Ising model on the oblique lattice, with J₁, J₂, J₃, J₄, J₆ and J₇

The infinite oblique lattice consists of the integer points (x, y), with metric R² = 3x² + 2xy + 4y². Each site has a spin σ = ±1, and H = Σ J σᵢσⱼ, counting each pair once, with couplings labelled by symmetry class.

class | R² | example | pairs per site
1 | 3 | (0,0) to (1,0) | 1
2 | 4 | (0,0) to (0,1) | 1
3 | 5 | (1,0) to (0,1) | 1
4 | 9 | (0,0) to (1,1) | 1
6 | 15 | (1,0) to (0,2) | 1
7 | 16 | (0,0) to (0,2) | 1

Bound the ground-state energy per site, E₀, for (J₁, J₂, J₃, J₄, J₆, J₇) = (−10, 4, −7, 5, 1, 1), (8, 2, −7, 2, 1, 4), (3, −1, −2, 3, −2, 1), (−5, 2, 4, −4, −1, 1) and (3, −2, 2, 1, −1, 1).

With spatial averages C = ⟨σᵢσⱼ⟩, the energy per site is E = J₁C₁ + J₂C₂ + J₃C₃ + J₄C₄ + J₆C₆ + J₇C₇. An inequality that holds in every state of a small cluster can be averaged over all the cluster's symmetry images. That makes it a linear constraint on these moments in any configuration, periodic or not. Below, a, b, c, … are the values on a cluster's sites, in order, and brackets give the classes of their pairs. Each step adds a constraint that the last optimum violates, and minimizes E again. The steps were picked from a wider search, with the final certificate known.

For (−10, 4, −7, 5, 1, 1), E = −10C₁ + 4C₂ − 7C₃ + 5C₄ + C₆ + C₇. Term by term, E ≥ −28 at the moments (C₁, C₂, C₃, C₄, C₆, C₇) = (1, −1, 1, −1, −1, −1).
On the triangle a (0,0), b (1,0), c (0,1) [ab in class 1; ac in 2; bc in 3], ⟨(a−b+c)²⟩ = 3 − 2C₁ + 2C₂ − 2C₃ ≥ 1, as the sum is odd, so L₁ = 1 − C₁ + C₂ − C₃ ≥ 0. It was −2 at the last optimum; now linear programming gives E ≥ −20 at (1, 1, 1, −1, −1, −1).
On the triangle a (0,0), b (1,0), c (1,1) [ab in 1; bc in 2; ac in 4], (a−b+c)² ≥ 1 gives L₂ = 1 − C₁ − C₂ + C₄ ≥ 0. It was −2; now E ≥ −14 at (1, −1, −1, −1, −1, −1).
On (0,0), (0,1), (0,2) [ab, bc in 2; ac in 7], (a+b+c)² ≥ 1 gives L₃ = 1 + 2C₂ + C₇ ≥ 0. It was −2, but (0, 0, 1, −1, −1, −1) still reaches −14.
On (1,0), (0,1), (0,2) [bc in 2; ab in 3; ac in 6], (a−b+c)² ≥ 1 gives L₄ = 1 − C₂ − C₃ + C₆ ≥ 0. It was −1; now E ≥ −40/3 at (1/3, −1/3, 1/3, −1, −1, −1/3).
The certificate is E + 40/3 = (19/3)L₁ + (11/3)L₂ + L₃ + (2/3)L₄ + (4/3)(1 + C₄) + (1/3)(1 + C₆), in which no term is negative. From above, a search of periodic cells suggests σ = −1 only where x + 2y ≡ 0, 1, 2 mod 6 (6-site cell). Per cell 2 of 6, 4 of 6, 2 of 6, 6 of 6, 6 of 6 and 4 of 6 pairs are antiparallel, which matches the optimum, so E₀ = −40/3.
Relative to the ordering energy (a uniformly random configuration’s energy minus this one’s), 40/3, the gap went 110%, 50%, 5.0%, 5.0%, 0, and dropping one constraint reopens it to 95% (L₁), 35% (L₂), 5.0% (L₃) or 5.0% (L₄). For general couplings the multipliers are (J₂ − J₁ − J₃ − 2J₇)/3 on L₁, (J₃ + 2J₇ − 2J₁ − J₂)/3 on L₂, J₇ on L₃, (J₁ − J₂ − 2J₃ + 2J₇)/3 on L₄, (2J₁ + J₂ − J₃ + 3J₄ − 2J₇)/3 on (1 + C₄) and (J₂ + 2J₃ + 3J₆ − J₁ − 2J₇)/3 on (1 + C₆). Varying J₆ alone, the proof holds for J₆ ≥ 2/3. Below 2/3 the structure is beaten by σ = −1 only where x + y ≡ 0, 1 mod 4 (4-site cell), with moments (0, 0, 1, −1, 0, −1).

For (8, 2, −7, 2, 1, 4), E = 8C₁ + 2C₂ − 7C₃ + 2C₄ + C₆ + 4C₇. With L₁ to L₄, E ≥ −21 at (−1, 0, 1, −1, 0, −1).
On the sites of L₂, (a+b+c)² ≥ 1 gives L₅ = 1 + C₁ + C₂ + C₄ ≥ 0. It was −1; now E ≥ −19 at (−1, 0, 1, 0, 0, −1).
On the sites of L₁, (a+b−c)² ≥ 1 gives L₆ = 1 + C₁ − C₂ − C₃ ≥ 0. It was −1; now E ≥ −13 at (−1, 0, 0, 0, −1, −1).
The certificate is E + 13 = (7/2)L₃ + L₄ + 2L₅ + 6L₆ + (1/2)(1 + C₇). Take σ = −1 only where x + y ≡ 0, 1 mod 4 (4-site cell). Per cell 2 of 4, 2 of 4, 0 of 4, 4 of 4, 2 of 4 and 4 of 4 pairs are antiparallel, and the moments are (0, 0, 1, −1, 0, −1), so E₀ = −13.
Relative to the ordering energy, 13, the gap went 62%, 46%, 0, and dropping one constraint reopens it to 54% (L₃), 7.7% (L₄), 23% (L₅) or 46% (L₆). The simpler choice of σ = −1 only where x + y ≡ 0 mod 2 (2-site cell) has moments (−1, −1, 1, 1, −1, 1), so the certificate's nonzero term is 1 + C₇ = 2, and it lies (1/2)·2 = 1 above the lower bound.

For (3, −1, −2, 3, −2, 1), E = 3C₁ − C₂ − 2C₃ + 3C₄ − 2C₆ + C₇. With L₁ to L₆, E ≥ −8 at (−1, 1, −1, −1, 1, −1).
On (0,0), (1,1), (0,2) [bc in 3; ab in 4; ac in 7], (a+b+c)² ≥ 1 gives L₇ = 1 + C₃ + C₄ + C₇ ≥ 0. It was −2, but (0, 0, 1, −1, 1, −1) still reaches −8.
On the sites of L₄, (b+c−a)² ≥ 1 gives L₈ = 1 + C₂ − C₃ − C₆ ≥ 0. It was −1; now E ≥ −22/3 at (−1/3, 1/3, 1/3, −1, 1, −1/3).
The certificate is E + 22/3 = (2/3)L₅ + (7/3)L₆ + L₇ + (2/3)L₈ + (4/3)(1 + C₄) + (4/3)(1 − C₆). Take σ = −1 only where 2x + y ≡ 0, 1, 2 mod 6 (6-site cell). Per cell 4 of 6, 2 of 6, 2 of 6, 6 of 6, 0 of 6 and 4 of 6 pairs are antiparallel, which matches the optimum, so E₀ = −22/3.
Relative to the ordering energy, 22/3, the gap went 9.1%, 9.1%, 0, and dropping one constraint reopens it to 9.1% (L₅), 64% (L₆), 9.1% (L₇) or 9.1% (L₈). For general couplings the multipliers are (2J₁ + J₂ + J₃ − J₇)/3 on L₅, (J₁ − J₂ − J₃ + J₇)/3 on L₆, J₇ on L₇, (J₂ + 2J₇ − J₁ − 2J₃)/3 on L₈, (3J₄ − 2J₁ − J₂ − J₃ − 2J₇)/3 on (1 + C₄) and (J₁ − J₂ + 2J₃ − 3J₆ − 2J₇)/3 on (1 − C₆). Varying J₄ alone, the proof holds for J₄ ≥ 5/3. Below 5/3 the structure is beaten by σ = −1 only where 2x + y ≡ 0, 1 mod 4 (4-site cell), with moments (−1, 0, 0, 0, 1, −1).

For (−5, 2, 4, −4, −1, 1), E = −5C₁ + 2C₂ + 4C₃ − 4C₄ − C₆ + C₇. With L₁ to L₈, E ≥ −15 at (1, −1, −1, 1, 1, 1).
On the sites of L₂, (b+c−a)² ≥ 1 gives L₉ = 1 − C₁ + C₂ − C₄ ≥ 0. It was −2; now E ≥ −13 at (1, 1, −1, 1, 1, −1).
On the sites of L₁, (b+c−a)² ≥ 1 gives L₁₀ = 1 − C₁ − C₂ + C₃ ≥ 0. It was −2; now E ≥ −10 at (0, 0, −1, 1, 1, −1).
On the sites of L₄, (a+b−c)² ≥ 1 gives L₁₁ = 1 − C₂ + C₃ − C₆ ≥ 0. It was −1; now E ≥ −9 at (0, 0, −1, 1, 0, −1).
The certificate is E + 9 = 4L₉ + L₁₀ + L₁₁ + 2(1 + C₃) + (1 + C₇). Take σ = −1 only where x − y ≡ 0, 1 mod 4 (4-site cell). Per cell 2 of 4, 2 of 4, 4 of 4, 0 of 4, 2 of 4 and 4 of 4 pairs are antiparallel, which matches the optimum, so E₀ = −9.
Relative to the ordering energy, 9, the gap went 67%, 44%, 11%, 0, and dropping one constraint reopens it to 67% (L₉), 22% (L₁₀) or 11% (L₁₁). For general couplings the multipliers are (J₂ + 2J₄ − J₁ − J₆)/2 on L₃, −J₄ on L₉, J₄ − J₁ on L₁₀, −J₆ on L₁₁, J₁ + J₃ − J₄ + J₆ on (1 + C₃) and (J₁ − J₂ − 2J₄ + J₆ + 2J₇)/2 on (1 + C₇). Varying J₃ alone, the proof holds for J₃ ≥ 2.

For (3, −2, 2, 1, −1, 1), E = 3C₁ − 2C₂ + 2C₃ + C₄ − C₆ + C₇. With L₁ to L₁₁, E ≥ −6 at (−1, 1, −1, −1, −1, 1).
The certificate is E + 6 = L₇ + L₁₁ + 3(1 + C₁) + (1 − C₂). Take σ = −1 only where x ≡ 0 mod 2 (2-site cell). Per cell 2 of 2, 0 of 2, 2 of 2, 2 of 2, 2 of 2 and 0 of 2 pairs are antiparallel, which matches the optimum, so E₀ = −6.
Relative to the ordering energy, 6, dropping one constraint reopens the gap to 33% (L₇) or 33% (L₁₁). The simpler choice of σ = +1 everywhere has moments (1, 1, 1, 1, 1, 1), so the certificate's nonzero terms are L₇ = 4 and 1 + C₁ = 2, and it lies 4 + 3·2 = 10 above the lower bound.

The searches whose results were kept took 0.3 s.